Is there a gap in a chain of 3 species with biased exchange?

Each site of an infinite chain has the states |0⟩, |1⟩, |2⟩, and H = Σhᵢ, where hᵢ acts on 2 consecutive sites as P₁ + P₂ + P₃ + (1/4)P₄, with orthogonal projectors on
P₁: 2|01⟩ − 3|10⟩
P₂: |02⟩ − 2|20⟩
P₃: |12⟩ − 4|21⟩
P₄: |11⟩
Bound Δ, the infimum of the positive spectrum over all finite defects and domain walls between zero-energy states.

All bounds are rounded outwards (lower ones down, upper ones up). The percentage width comes from the printed bounds, as does the percentage after “at least”, which is rounded down.

The moves conserve the counts N(1) and N(2). Up to period 3, the repeating patterns on which no term acts are 0 and 2.

Upper bounds. H maps a finite defect in such patterns only to other shapes and positions of it, and any positive level among these is at least Δ (z is the Bloch phase per step, tried at ±1). A search of hundreds of defects for low levels gave these examples:
- …222 1 222… only hops, in steps of 1. On it 17H = 17 − 4z − 4z⁻¹. At z = 1 this is 9/17.
- …000 2 000… only hops, in steps of 1. On it 5H = 5 − 2z − 2z⁻¹. At z = 1 this is 1/5.
- …000 1 000… only hops, in steps of 1. On it 13H = 13 − 6z − 6z⁻¹. At z = 1 this is 1/13.

On 3 sites, h₁+h₂ splits the strings on which it acts into connected classes:
001 010 100: [[4,−6,0], [−6,13,−6], [0,−6,9]]/13, eigenvalues 0, 7/13, 19/13
002 020 200 (and 1 more with this spectrum): [[1,−2,0], [−2,5,−2], [0,−2,4]]/5, eigenvalues 0, 3/5, 7/5
011 101 110: [[29,−24,0], [−24,52,−24], [0,−24,49]]/52, characteristic polynomial 2704x³ − 6760x² + 4325x − 557, eigenvalues 0.172, 0.770, 1.56
012 021 102 120 201 210: [[405,−260,−510,0,0,0], [−260,1261,0,0,−442,0], [−510,0,986,−442,0,0], [0,0,−442,949,0,−260], [0,−442,0,0,1224,−510], [0,0,0,−260,−510,1805]]/1105, characteristic polynomial x(x − 2)(221x² − 442x + 189)², eigenvalues 0, 0.619 (×2), 1.38 (×2), 2
111: 1/2
112 121 211: [[21,−16,0], [−16,68,−16], [0,−16,81]]/68, characteristic polynomial 4624x³ − 11560x² + 8125x − 1317, eigenvalues 0.231, 0.902, 1.37
122 212 221: [[1,−4,0], [−4,17,−4], [0,−4,16]]/17, eigenvalues 0, 13/17, 21/17

A short certificate, checked exactly, is M = {h₁,h₂} + ΣᵢΣ_P aᵢ(P) g(P) Pᵢ ≥ 0, where h = Σg(P) P:
projector | g | a₁, a₂ | g − Σa
P₁ | 1 | 0.5, 0.43 | 0.07
P₂ | 1 | 0.4, 0.53 | 0.07
P₃ | 1 | 0.1, 0.83 | 0.07
P₄ | 1/4 | 0.02, 0.16 | 0.07
The anticommutators have total weight 1 at distance 1, as in H², and farther terms commute and have products ≥ 0. So the translates of M add up to at most H² − 0.07H, and Δ ≥ 0.07.

Lower bounds. Let εₘ be the least nonzero level of m consecutive terms with open ends. Terms more than 1 apart commute, so their products are ≥ 0, and ‖h‖ ≤ 1. Squaring the block and adding its translates, as Knabe did, then gives Δ ≥ (mεₘ − 1)/(m − 1), which no length below makes positive. More flexibly, a semidefinite program makes Σᵢⱼhᵢhⱼ/(m − |i − j|) − γΣhᵢ/m + Y⊗1 − 1⊗Y ≥ 0 on the block, where Y acts on the excited states of m − 1 terms, within each class of strings that they connect. Over all translates Y cancels and only distant products are missing, so H² ≥ γH and Δ ≥ γ.
m | largest matrix | εₘ ≥ | in the class of | unknowns in Y | γ | seconds
2 | 6 | 0.1717 | 011 | 4 | 0.07679 | 0.03
3 | 12 | 0.1372 | 0011 | 40 | 0.0769230 | 0.08
4 | 30 | 0.1189 | 00011 | – | not run | 0.03
5 | 90 | 0.1081 | 000011 | – | not run | 0.05
6 | 210 | 0.1011 | 0000011 | – | not run | 0.1

What mattered at m = 3. Each version of that inequality is limited by a worst block state (uncertified), whose products at distance 0, 1, … add up to about the best γ, in units of its energy. With Y = 0 it has 17, 40, 43% of its energy on successive terms, whereas Y forces equal shares.
version | % of its energy in the leading parts of h | products by distance | γ
Y = 0 | P₄: 69, P₁: 31 | 0.479, −0.480, 0.001 | none
no products beyond distance 1 | P₁: 93, P₄: 7, the rest: <1 | 0.9509, −0.8740 | 0.076863
full | P₁: 100 | 1.0000, −0.9231, ≈0 | 0.0769230

So 0.0769230 ≤ Δ ≤ 1/13, a width of under 0.001% of the upper bound. The level ε₆ exceeds Δ by at least 31%.